A waveguide of width 4 with two bulges

x | 0 | 2 | 4 | 6 | 10 | 16 | 18 | 20
ceiling | 4 | 2 | 2 | 0 | 1 | 1 | −4 | −1
floor | 0 | −1 | −3 | −4 | −5 | −4 | −6 | −5

Two hard walls run straight between these heights, and level beyond them. Bound the eigenvalues λₙ of −∇² below the continuum.

Bounds are rounded outwards (lower ones down, upper ones up), and all levels with the potential V are rounded down. Gaps and percentages come from the printed numbers.

The continuum's edge is π²/16 = 0.6168503. A cross-section of width w costs at least V = π²/w², so the lowest level of −f″ + Vf is a lower bound. Trial states f(x) times the local transverse ground state instead see W = V + (π²(a² + ab + b²)/3 + (a − b)²/4)/w², where a and b are the floor's and ceiling's slopes. So every level of −f″ + Wf is an upper bound (Born–Huang).

x | w | a, b | Ww²
0 to 2 | 4 to 3 | −1/2, −1 | 19π²/12 + 1/16 = 15.69
2 to 4 | 3 to 5 | −1, 0 | 4π²/3 + 1/4 = 13.41
4 to 6 | 5 to 4 | −1/2, −1 | 19π²/12 + 1/16 = 15.69
6 to 10 | 4 to 6 | −1/4, 1/4 | 49π²/48 + 1/16 = 10.14
10 to 16 | 6 to 5 | 1/6, 0 | 109π²/108 + 1/144 = 9.968
16 to 18 | 5 to 2 | −1, −5/2 | 17π²/4 + 9/16 = 42.51
18 to 20 | 2 to 4 | 1/2, 3/2 | 25π²/12 + 1/4 = 20.81

At the energy edge − κ², the solution that decays on the left starts with f′/f = κ. By Sturm, a level lies lower exactly if f has a node or ends with f′/f < −κ. In unit steps, integrate with each step's least V at κ = 0.51, and with its largest W at κ = 0.44. The integration carries unrounded values.

to x | w there | least V | f′/f | largest W | f′/f
1 | 7/2 | 0.617 | 0.510 | 1.281 | 0.828
2 | 3 | 0.806 | 0.624 | 1.743 | 1.112
3 | 4 | 0.617 | 0.548 | 1.490 | 1.043
4 | 5 | 0.395 | 0.380 | 0.838 | 0.734
5 | 9/2 | 0.395 | 0.304 | 0.775 | 0.633
6 | 4 | 0.487 | 0.332 | 0.981 | 0.719
7 | 9/2 | 0.487 | 0.347 | 0.634 | 0.548
8 | 5 | 0.395 | 0.286 | 0.501 | 0.406
9 | 11/2 | 0.326 | 0.198 | 0.406 | 0.276
10 | 6 | 0.274 | 0.094 | 0.335 | 0.144
11 | 35/6 | 0.274 | 0.008 | 0.293 | 0.007
12 | 17/3 | 0.290 | −0.059 | 0.310 | −0.110
13 | 11/2 | 0.307 | −0.117 | 0.330 | −0.233
14 | 16/3 | 0.326 | −0.167 | 0.350 | −0.404
15 | 31/6 | 0.347 | −0.213 | 0.373 | −0.772
16 | 5 | 0.370 | −0.253 | 0.399 | −3.601
17 | 7/2 | 0.395 | −0.288 | 3.470 | node
18 | 2 | 0.806 | 0.139 | 10.627 | –
19 | 3 | 1.097 | 0.663 | 5.203 | –
20 | 4 | 0.617 | 0.560 | 2.312 | –

The first ends above −0.51 with no node, so no level is below 0.3567. The second has a node, so λ₁ ≤ 0.4233. These and finer steps give these levels, where with V only the first is a bound:

step | levels with V | with W
1 | 0.3622, 0.5150 | 0.4194
1/4 | 0.3767, 0.5525 | 0.4032
1/32 | 0.3812, 0.5635 | 0.3990

Cutting off a lead 1.5 widths down with a Robin wall of coefficient κ leaves a tail that costs at least its threshold minus κ². So λₙ is at least the smaller of that and the cut region's n-th level, which finite elements bound by Lehmann–Goerisch. The same functions, with tails that decay at the rate κ, give upper bounds. Binding is the edge minus the upper bound.

n | κ | lower | upper | binding/edge | gap/binding
1 | 0.4711 | 0.394844 | 0.394845 | 36.0% | 0.00045%

Neumann cuts at x = 0 and 20 leave level 2 at or above 0.6262, so exactly one level lies below the edge. Of the binding energy of λ₁, in steps of 1/32, V gives 106%, and W gives 98%. The stepped V also has one spurious level.